Power iteration with two-sided bounds for atoms coupled to cavities on a wheel with six spokes

The bonds ⟨ij⟩ are 1–2, 1–6, 1–7, 2–3, 2–7, 3–4, 3–7, 4–5, 4–7, 5–6, 5–7, 6–7. N bosonic excitations hop by −Σ t(bᵢ†bⱼ + bⱼ†bᵢ). On sites 1, 2, 3, 4, 5 and 6 a two-level atom holds at most one, at energy δ, and elsewhere a cavity holds any number, at energy 0. Enclose the lowest eigenvalue E₀ for
  (a) N = 2; t = 1; δ = −3
  (b) N = 2; t = 1; δ = −4
  (c) N = 2; t = 1; δ = −1
  (d) N = 2; t = 2; δ = 1

Bounds are rounded outwards (lower ones down, upper ones up). Percentages come from the rounded numbers as printed.

(a) Use the symmetric wavefunction ψ of the N positions, labelled by the sites' occupations. A hop from a site with n bosons then carries a factor n. No off-diagonal element is positive, so by Perron–Frobenius some ground state is nonnegative and has every symmetry. Up to the site permutations (1 2 3 4 5 6) and (1 3)(4 6), the amplitudes (with their weights) are ψ₁ on 1100000 (12), ψ₂ on 1010000 (12), ψ₃ on 1001000 (6), ψ₄ on 1000001 (12), ψ₅ on 0000002 (1). The weight w counts the configurations that share an amplitude, times N!/Π nᵢ!. H is symmetric for the squared norm Σ wψ², and ⟨H⟩ = Σ wψ(Hψ)/Σ wψ². On the amplitudes, H acts as
  (Hψ)₁ = −6ψ₁ − 2ψ₂ − 2ψ₄
  (Hψ)₂ = −2ψ₁ − 6ψ₂ − 2ψ₃ − 2ψ₄
  (Hψ)₃ = −4ψ₂ − 6ψ₃ − 2ψ₄
  (Hψ)₄ = −2ψ₁ − 2ψ₂ − ψ₃ − 5ψ₄ − ψ₅
  (Hψ)₅ = −12ψ₄

For any positive ψ, E₀ lies between the least and the greatest ratio Hψ/ψ (Collatz–Wielandt), taken entry by entry. A well-chosen constant minus H amplifies the ground state. Apply −4 − H repeatedly, removing common factors. Each row gives valid bounds, rounded outwards, with the first entry that sets each, and the best are kept:
ψ | Hψ | least ratio | greatest ratio
(1, 1, 1, 1, 1) | (−10, −12, −12, −11, −12) | −12.0000 (ψ₂) | −10.0000 (ψ₁)
(6, 8, 8, 7, 8) | (−66, −90, −94, −79, −84) | −11.7500 (ψ₃) | −10.5000 (ψ₅)
(42, 58, 62, 51, 52) | (−470, −658, −706, −569, −612) | −11.7693 (ψ₅) | −11.1568 (ψ₄)
(302, 426, 458, 365, 404) | (−3394, −4806, −5182, −4143, −4380) | −11.3507 (ψ₄) | −10.8415 (ψ₅)
The last ψ has ⟨H⟩ = −71024124/6292660 ≤ −11.2868.

Hence −11.3507 ≤ E₀ ≤ −11.2868, a gap of 1.2% of the trial energy's depth below the best unsymmetrized configuration (at −6). Numerically (uncertified) E₀ ≈ −11.2874, so the lower bound has over 99% of the slack.

(b) Now
  (Hψ)₁ = −8ψ₁ − 2ψ₂ − 2ψ₄
  (Hψ)₂ = −2ψ₁ − 8ψ₂ − 2ψ₃ − 2ψ₄
  (Hψ)₃ = −4ψ₂ − 8ψ₃ − 2ψ₄
  (Hψ)₄ = −2ψ₁ − 2ψ₂ − ψ₃ − 6ψ₄ − ψ₅
  (Hψ)₅ = −12ψ₄

Apply −5 − H repeatedly:
ψ | Hψ | least ratio | greatest ratio
(1, 1, 1, 1, 1) | (−12, −14, −14, −12, −12) | −14.0000 (ψ₂) | −12.0000 (ψ₁)
(7, 9, 9, 7, 7) | (−88, −118, −122, −90, −84) | −13.5556 (ψ₃) | −12.0000 (ψ₅)
(53, 73, 77, 55, 49) | (−680, −954, −1018, −708, −660) | −13.4694 (ψ₅) | −12.8301 (ψ₁)
(415, 589, 633, 433, 415) | (−5364, −7674, −8286, −5654, −5196) | −13.0901 (ψ₃) | −12.5204 (ψ₅)
The last ψ has ⟨H⟩ = −143957304/11055979 ≤ −13.0207.

Hence −13.0901 ≤ E₀ ≤ −13.0207, a gap of 1.4% of the trial energy's depth below the best unsymmetrized configuration (at −8). Numerically E₀ ≈ −13.0216, so the lower bound has 99% of the slack.

(c) Now
  (Hψ)₁ = −2ψ₁ − 2ψ₂ − 2ψ₄
  (Hψ)₂ = −2ψ₁ − 2ψ₂ − 2ψ₃ − 2ψ₄
  (Hψ)₃ = −4ψ₂ − 2ψ₃ − 2ψ₄
  (Hψ)₄ = −2ψ₁ − 2ψ₂ − ψ₃ − 3ψ₄ − ψ₅
  (Hψ)₅ = −12ψ₄

Apply −1 − H repeatedly:
ψ | Hψ | least ratio | greatest ratio
(1, 1, 1, 1, 1) | (−6, −8, −8, −9, −12) | −12.0000 (ψ₅) | −6.0000 (ψ₁)
(5, 7, 7, 8, 11) | (−40, −54, −58, −66, −96) | −8.7273 (ψ₅) | −7.7142 (ψ₂)
(35, 47, 51, 58, 85) | (−280, −382, −406, −474, −696) | −8.1883 (ψ₅) | −7.9607 (ψ₃)
(245, 335, 355, 416, 611) | (−1992, −2702, −2882, −3374, −4992) | −8.1703 (ψ₅) | −8.0656 (ψ₂)
The last ψ has ⟨H⟩ = −42750300/5273143 ≤ −8.1071.

Hence −8.1703 ≤ E₀ ≤ −8.1071, a gap of 1.0% of the trial energy's depth below the best unsymmetrized configuration (at −2). Numerically E₀ ≈ −8.1073, so the lower bound has over 99% of the slack.

(d) Now
  (Hψ)₁ = 2ψ₁ − 4ψ₂ − 4ψ₄
  (Hψ)₂ = −4ψ₁ + 2ψ₂ − 4ψ₃ − 4ψ₄
  (Hψ)₃ = −8ψ₂ + 2ψ₃ − 4ψ₄
  (Hψ)₄ = −4ψ₁ − 4ψ₂ − 2ψ₃ − 3ψ₄ − 2ψ₅
  (Hψ)₅ = −24ψ₄

Apply 2 − H repeatedly:
ψ | Hψ | least ratio | greatest ratio
(1, 1, 1, 1, 1) | (−6, −10, −10, −15, −24) | −24.0000 (ψ₅) | −6.0000 (ψ₁)
(8, 12, 12, 17, 26) | (−100, −124, −140, −207, −408) | −15.6924 (ψ₅) | −10.3333 (ψ₂)
(116, 148, 164, 241, 460) | (−1324, −1788, −1820, −3027, −5784) | −12.5740 (ψ₅) | −11.0975 (ψ₃)
The last ψ has ⟨H⟩ = −18224100/1494268 ≤ −12.1960.

Hence −12.5740 ≤ E₀ ≤ −12.1960, a gap of 3.1% of the trial energy's depth below the best unsymmetrized configuration (at 0). Numerically E₀ ≈ −12.2191, so the lower bound has 94% of the slack.